Magnetization steps of spins 1/2 on a pentagonal cupola

All 15 sites have spin s = 1/2. H = Σ J Sᵢ·Sⱼ over 25 bonds:
J = 1 on the path 1–2–…–10, the path 11–12–…–15, 1–10, 1–11, 2–11, 3–12, 4–12, 5–13, 6–13, 7–14, 8–14, 9–15, 10–15, 11–15
Bound the lowest energy E(S) of each total spin. With M the total Sᶻ, which M are provably the ground state's in H − hM?

Bounds on E(S) are rounded outwards (lower ones down, upper ones up), and the largest ε is rounded up. Gaps, steps and percentages come from the printed numbers.

The polarized state has E(15/2) = 25×0.25 = 6.25. A magnon Σ uᵢS⁻ᵢ lowers this by ε if εuᵢ = Σⱼ J sⱼ(uᵢ − uⱼ). Here Σⱼ J sⱼ is 1.5 on {1…10} and 2 on {11…15}, which leads to ε(ε − 3/2)(ε − 5/2)(ε⁶ − (21/2)ε⁵ + (87/2)ε⁴ − 90ε³ + (385/4)ε² − (195/4)ε + 545/64)² = 0. The largest ε is just under 3.112 (2-fold). Magnons are bosons whose hard cores and SᶻSᶻ repulsion (J > 0) only raise the energy, so E(15/2 − k) ≥ 6.25 − 3.112k, and ε is the saturation field.

For S = 5/2, split H − M into solvable pieces, whose minima add up to a lower bound. S(A) sums the spins on the sites A, and a ⊗ b → c gives the sizes of two spins and of their sum. M′ is a piece's own M:
  S₁·S₁₀ − M′ is least at 1/2 ⊗ 1/2 → 0: −0.75 − 1×0 = −0.75; likewise S₂·S₃, S₄·S₅, S₆·S₇ and S₈·S₉
  0.5 S₁₁·S₁₂ − 0.5M′ is least at 1/2 ⊗ 1/2 → 0: 0.5×(−0.75) − 0.5×0 = −0.375; likewise S₁₁·S₁₅, S₁₂·S₁₃, S₁₃·S₁₄ and S₁₄·S₁₅
  0.25 S₁₁·S(12,15) is least at 1/2 ⊗ 1 → 1/2: 0.25×(−1) = −0.25; likewise S₁₂·S(11,13), S₁₃·S(12,14), S₁₄·S(13,15) and S₁₅·S(11,14)
  0.5 S(1,2,11)² is least at spin 1/2: 0.5×0.75 = 0.375; likewise S(3,4,12)², S(5,6,13)², S(7,8,14)² and S(9,10,15)²
Bonds in several pieces get their full J: 0.5 + 2×0.25 = 1 on 11–12 (and bonds equivalent by symmetry). The pieces' fields total 1 on 1…10; 2×0.5 = 1 on 11…15. Subtract the squares' s(s+1) terms, 5.625. The sum is −5×0.75 − 5×0.375 − 5×0.25 + 5×0.375 − 5.625 = −10.625, so at M = S, E(S) ≥ −10.625 + S.

A moment bound minimizes ⟨H⟩ requiring only ⟨O†O⟩ ≥ 0 for spin polynomials O of a given degree (at degree 3, scalars and vectors on connected sites), and that S² acts as S(S+1) in the moments used. From degree 2 it also uses two facts about a sector's lowest state: ⟨[H, Sᵢ·Sⱼ×Sₖ]⟩ = 0, and ⟨[O, [H, O]]⟩ ≥ 0 for O = Σ c Sᵢ·Sⱼ. At S = 5/2 the sizes are 14 (<0.1 s), 455 (1 s) and 1442 (4 s) moments. Certified bounds on E(S), with the pieces retuned for each S:
S | multiplets | magnons ≥ | pieces ≥ | degree 1 ≥ | degree 2 ≥ | degree 3 ≥ | trial ≤
13/2 | 14 | 3.138 | 2.750 | −3.715 | 3.084 | 3.138 | 3.139
11/2 | 90 | 0.026 | −0.625 | −6.033 | 0.164 | 0.329 | 0.407
9/2 | 350 | −3.086 | −3.125 | −7.995 | −2.257 | −2.037 | −1.807
7/2 | 910 | −6.198 | −5.625 | −9.600 | −4.297 | −4.078 | −3.775
5/2 | 1638 | −9.310 | −8.125 | −10.849 | −5.900 | −5.708 | −5.401
3/2 | 2002 | −12.422 | −9.125 | −11.741 | −6.974 | −6.747 | −6.505
1/2 | 1430 | −15.534 | −10.000 | −12.276 | −7.527 | −7.347 | −7.254

Relative to the spectrum's width, about 6.25 + 7.254 = 13.504, the worst gaps to the trial energies are 61% for magnons (at S = 1/2), 20% for pieces (at S = 1/2), 51% for degree 1 (at S = 13/2), 3.9% for degree 2 (at S = 7/2) and 2.3% for degree 3 (at S = 5/2).

M = S is lowest wherever its trial energy − hS is below the lower bound − hS′ of every other spin S′. That proves these steps below saturation:
  M = 1/2 between h = 0 and −6.747 + 7.254 = 0.507
  M = 11/2 between h = 0.407 + 2.037 = 2.444 and 3.138 − 0.407 = 2.731
  M = 13/2 between h = 3.139 − 0.329 = 2.81 and 6.25 − 3.139 = 3.111
The widest of these, at 1/15 of the full M, spans 16% of the saturation field. The table leaves M = 3/2, 5/2, 7/2 and 9/2 undecided.